Casimir bounds for Fe₈ as a sulfide-bridged trigonal prism with both ends capped

Sites 1, 3, 4, 5 are Fe³⁺ (s = 5/2); sites 2, 6, 7, 8 are Fe²⁺ (s = 2). H = Σ J Sᵢ·Sⱼ over 15 bonds (model values, cm⁻¹):
J = 300 on 1–3, 1–4, 3–4
J = 200 on 1–2, 2–3, 2–4, 5–6, 5–7, 5–8
J = 100 on 2–5, 3–6, 4–7, 6–7, 6–8, 7–8
Bound E₀, the lowest of its 810,000 energies, by splitting H into solvable pieces.

Bounds, including those in the coupled state's steps, are rounded outwards (lower ones down, upper ones up). Gaps, the slack and its shares come from the printed numbers.

If H is a sum of pieces, E₀ is at least the sum of their lowest eigenvalues. S(A) sums the spins on the sites A, so S(A)² = Σ s(s+1) + 2Σ Sᵢ·Sⱼ. Two such spins of sizes a and b, coupled to c (written a ⊗ b → c), have S(A)·S(B) = [c(c+1) − a(a+1) − b(b+1)]/2. Images are under (3 4)(6 7).

Minimizing each bond, E₀ ≥ −6×200×2×(5/2 + 1) − 3×300×(5/2)×(5/2 + 1) − 3×100×2×(5/2 + 1) − 3×100×2×(2 + 1) = −20175. That would need S₃·S(1,2,4,6) = −2×8.75 − 2×7 = −31.5, below its minimum −25.

A star is a site with some of its neighbours. A linear program shares the couplings among stars:
  100 S₃·S(1,2,4,6) ≥ −100×(5/2)×(9 + 1) = −2500; likewise S₄·S(1,2,3,7)
  100 S₅·S(2,6,7,8) ≥ −100×(5/2)×(8 + 1) = −2250
  150 S₁·S(2,3,4) ≥ −150×(5/2)×(7 + 1) = −3000
  50 S₂·S(1,3,4) ≥ −50×2×(15/2 + 1) = −850
  50 S₃·S(1,2,4) ≥ −50×(5/2)×(7 + 1) = −1000; likewise S₄·S(1,2,3)
  50 S₅·S(6,7,8) ≥ −50×(5/2)×(6 + 1) = −875
  50 S₆·S(5,7,8) ≥ −50×2×(13/2 + 1) = −750; likewise S₇·S(5,6,8)
  50 S₈·S(5,6,7) ≥ −50×2×(13/2 + 1) = −750
Pairs in several pieces get their full J: 150 + 50 = 200 on 1–2; 150 + 100 + 50 = 300 on 1–3; 100 + 2×50 = 200 on 2–3, 5–6, 5–8; 2×100 + 2×50 = 300 on 3–4; 2×50 = 100 on 6–7, 6–8 (and pairs equivalent by symmetry). So E₀ ≥ −2×2500 − 2250 − 3000 − 850 − 2×1000 − 875 − 2×750 − 750 = −16225. No weights do better: ⟨Sᵢ·Sⱼ⟩ = −5 on 1–2, 2–5, 3–6, 4–7; −7.5 on 1–3, 1–4; −6 on 2–3, 2–4; −6.5 on 3–4; −6.125 on 5–6, 5–7; −5.25 on 5–8; −4 on 6–7; −4.875 on 6–8, 7–8 obeys all such inequalities at this energy. But it makes S(1,2,3,4)² = 32.25 + 2×(−5 − 2×7.5 − 2×6 − 6.5) = −44.75, below its minimum 0.75.

Adding triangles and tetrahedra:
  100 S₅·S(2,6,7,8) ≥ −100×(5/2)×(8 + 1) = −2250
  100 S(1,2,3,4)² ≥ 100×(1/2)×(3/2) = 75
  50 S(5,6,7,8)² ≥ 50×(1/2)×(3/2) = 37.5
  50 S(1,3,4)² ≥ 50×(1/2)×(3/2) = 37.5
  100 S₃·S₆ ≥ −100×2×(5/2 + 1) = −700; likewise S₄·S₇
Pairs in several pieces get their full J: 200 + 100 = 300 on 1–3, 3–4; 2×100 = 200 on 5–6, 5–8 (and pairs equivalent by symmetry). Subtract the squares' s(s+1) terms, 500×8.75 + 250×6 = 5875. So E₀ ≥ −2250 + 75 + 37.5 + 37.5 − 2×700 − 5875 = −9375. Bicliques such as S(1,2)·S(3,4) gain nothing.

S(A)², S(B)² and S(A)·S(B) commute, so mixed pieces are solvable too, bonded or not:
  30 S(1,3,4)·S(2,6,7,8) + 65 S(1,3,4)² + 2.5 S(2,6,7,8)² is least at 3/2 ⊗ 8 → 13/2: 30×(−13.5) + 65×3.75 + 2.5×72 = 18.75
  70 S₃·S(1,2,4,6) + 15 S(1,2,4,6)² is least at 5/2 ⊗ 5 → 5/2: 70×(−15) + 15×30 = −600 [2 images]
  100 S₅·S(2,6,7,8) + 18 S(2,6,7,8)² is least at 5/2 ⊗ 6 → 7/2: 100×(−17.5) + 18×42 = −994
  −30 S₈·S(1,2,3,4) + 15 S(1,2,3,4)² is least at 2 ⊗ 3/2 → 7/2: −30×3 + 15×3.75 = −33.75
  −11 S₂·S(6,7,8) + 2.5 S(6,7,8)² is least at 2 ⊗ 4 → 6: −11×8 + 2.5×20 = −38
  100 S₅·S(6,7,8) + 27 S(6,7,8)² is least at 5/2 ⊗ 4 → 3/2: 100×(−12.5) + 27×20 = −710
  −60 S₆·S(1,2,4) + 20 S(1,2,4)² is least at 2 ⊗ 3 → 5: −60×6 + 20×12 = −120 [2 images]
Pairs in several pieces get their full J: 2×40 + 4×30 = 200 on 1–2; 130 + 70 + 40 + 2×30 = 300 on 1–3; 2×30 − 60 = 0 on 1–6, 3–7; 30 − 30 = 0 on 1–8, 3–8; 70 + 40 + 3×30 = 200 on 2–3; 36 + 30 + 5 − 11 − 60 = 0 on 2–6; 36 + 5 − 11 − 30 = 0 on 2–8; 130 + 2×70 + 30 = 300 on 3–4; 70 + 30 = 100 on 3–6; 2×100 = 200 on 5–6, 5–8; 54 + 36 + 2×5 = 100 on 6–7, 6–8 (and pairs equivalent by symmetry). Subtract the squares' s(s+1) terms, 380×8.75 + 285.5×6 = 5038. So E₀ ≥ 18.75 − 2×600 − 994 − 33.75 − 38 − 710 − 2×120 − 5038 = −8235.

Any state's mean energy bounds E₀ from above. A collinear state with 3, 4, 5 down frustrates 1–2, 3–4, 6–7, 6–8, 7–8 and gives −2×1875 − 5×1000 − 3×500 + 3×400 + 1000 + 1875 = −6175. In a coupled state Sᵢ acts as gᵢS(A) (projection theorem), with g = 1 at first. Joining A to B adds the energy K times the product S(A)·S(B), where K = Σ J gᵢgⱼ over the bonds between them:
  Align S(2,6,7) to 6: g = 1/3, inner bonds 100×4 = 400.
  S₃ with S₄, 5/2 ⊗ 5/2 → 4: product (20 − 8.75 − 8.75)/2 = 1.25, K = 300, energy 375; g scales by 1/2 and 1/2.
  S₁ with S(3,4), 5/2 ⊗ 4 → 3/2: product (3.75 − 8.75 − 20)/2 = −12.5, K = 2×300×(1/2) = 300, energy −3750; g scales by (8.75 − 12.5)/3.75 = −1 and 2.
  S(1,3,4) with S(2,6,7), 3/2 ⊗ 6 → 9/2: product (24.75 − 3.75 − 42)/2 = −10.5, K = 200×(−1)×(1/3) + 2×200×(1/3) + 2×100×(1/3) = 400/3, energy −1400; g scales by (3.75 − 10.5)/24.75 = −3/11 and 14/11.
  S(1,2,3,4,6,7) with S₈, 9/2 ⊗ 2 → 11/2: product (35.75 − 24.75 − 6)/2 = 2.5, K = 2×100×(14/33) = 2800/33, energy 7000/33; g scales by (24.75 + 2.5)/35.75 = 109/143 and 34/143.
  S(1,2,3,4,6,7,8) with S₅, 11/2 ⊗ 5/2 → 3: product (12 − 35.75 − 8.75)/2 = −16.25, K = 100×(1526/4719) + 2×200×(1526/4719) + 200×(34/143) > 209.2392, energy < −3400.13.
So E₀ ≤ 400 + 375 − 3750 − 1400 + 7000/33 − 3400.13 < −7563.0, with S = 3.

method | certified E₀ | relative gap to −7924.9
15 bonds | ≥ −20175.0 | 155%
+ 74 stars | ≥ −16225.0 | 105%
+ 10 triangles and tetrahedra | ≥ −9375.0 | 18%
+ 9 bicliques | ≥ −9375.0 | 18%
9 pieces as above | ≥ −8235.0 | 3.9%
best mixed pieces found (0.8 s) | ≥ −8214.7 | 3.7%
SDP, ⟨O†O⟩ ≥ 0 for O linear in the spins (18 moments, <0.1 s) | ≥ −9161.3 | 16%
SDP, O quadratic (244 moments, 0.3 s) | ≥ −8061.6 | 1.7%
collinear | ≤ −6175.0 | 22%
coupled | ≤ −7563.0 | 4.6%
matrix-product state (80 multiplets kept, S = 3, 3 s) | ≤ −7924.9 | 0

Uncertified ⟨Sᵢ·Sⱼ⟩, averaged over images, in the matrix-product state (coupled state in brackets): 4.64 (3.50) on 1–2, −6.12 (−6.25) on 1–3, −4.29 (−3.50) on 2–3, −5.16 (−5.25) on 2–5, 1.52 (1.25) on 3–4, −5.54 (−3.50) on 3–6, −4.33 (−5.25) on 5–6, −5.80 (−3.86) on 5–8, 0.30 (4.00) on 6–7, 2.84 (1.06) on 6–8. The last split's slack, −7924.9 + 8235 = 310.1, divides among its pieces by how far their means in that state (from unrounded correlations) exceed their minima:
piece | mean | minimum | share with images
100 S₅·S(6,7,8) + 27 S(6,7,8)² | −638 | −710 | 23%
30 S(1,3,4)·S(2,6,7,8) + 65 S(1,3,4)² + 2.5 S(2,6,7,8)² | 85 | 18.75 | 21%
70 S₃·S(1,2,4,6) + 15 S(1,2,4,6)² | −573.4 | −600 | 17%
−60 S₆·S(1,2,4) + 20 S(1,2,4)² | −95 | −120 | 16%
−30 S₈·S(1,2,3,4) + 15 S(1,2,3,4)² | 6 | −33.75 | 13%
100 S₅·S(2,6,7,8) + 18 S(2,6,7,8)² | −973 | −994 | 7%
−11 S₂·S(6,7,8) + 2.5 S(6,7,8)² | −30.0 | −38 | 3%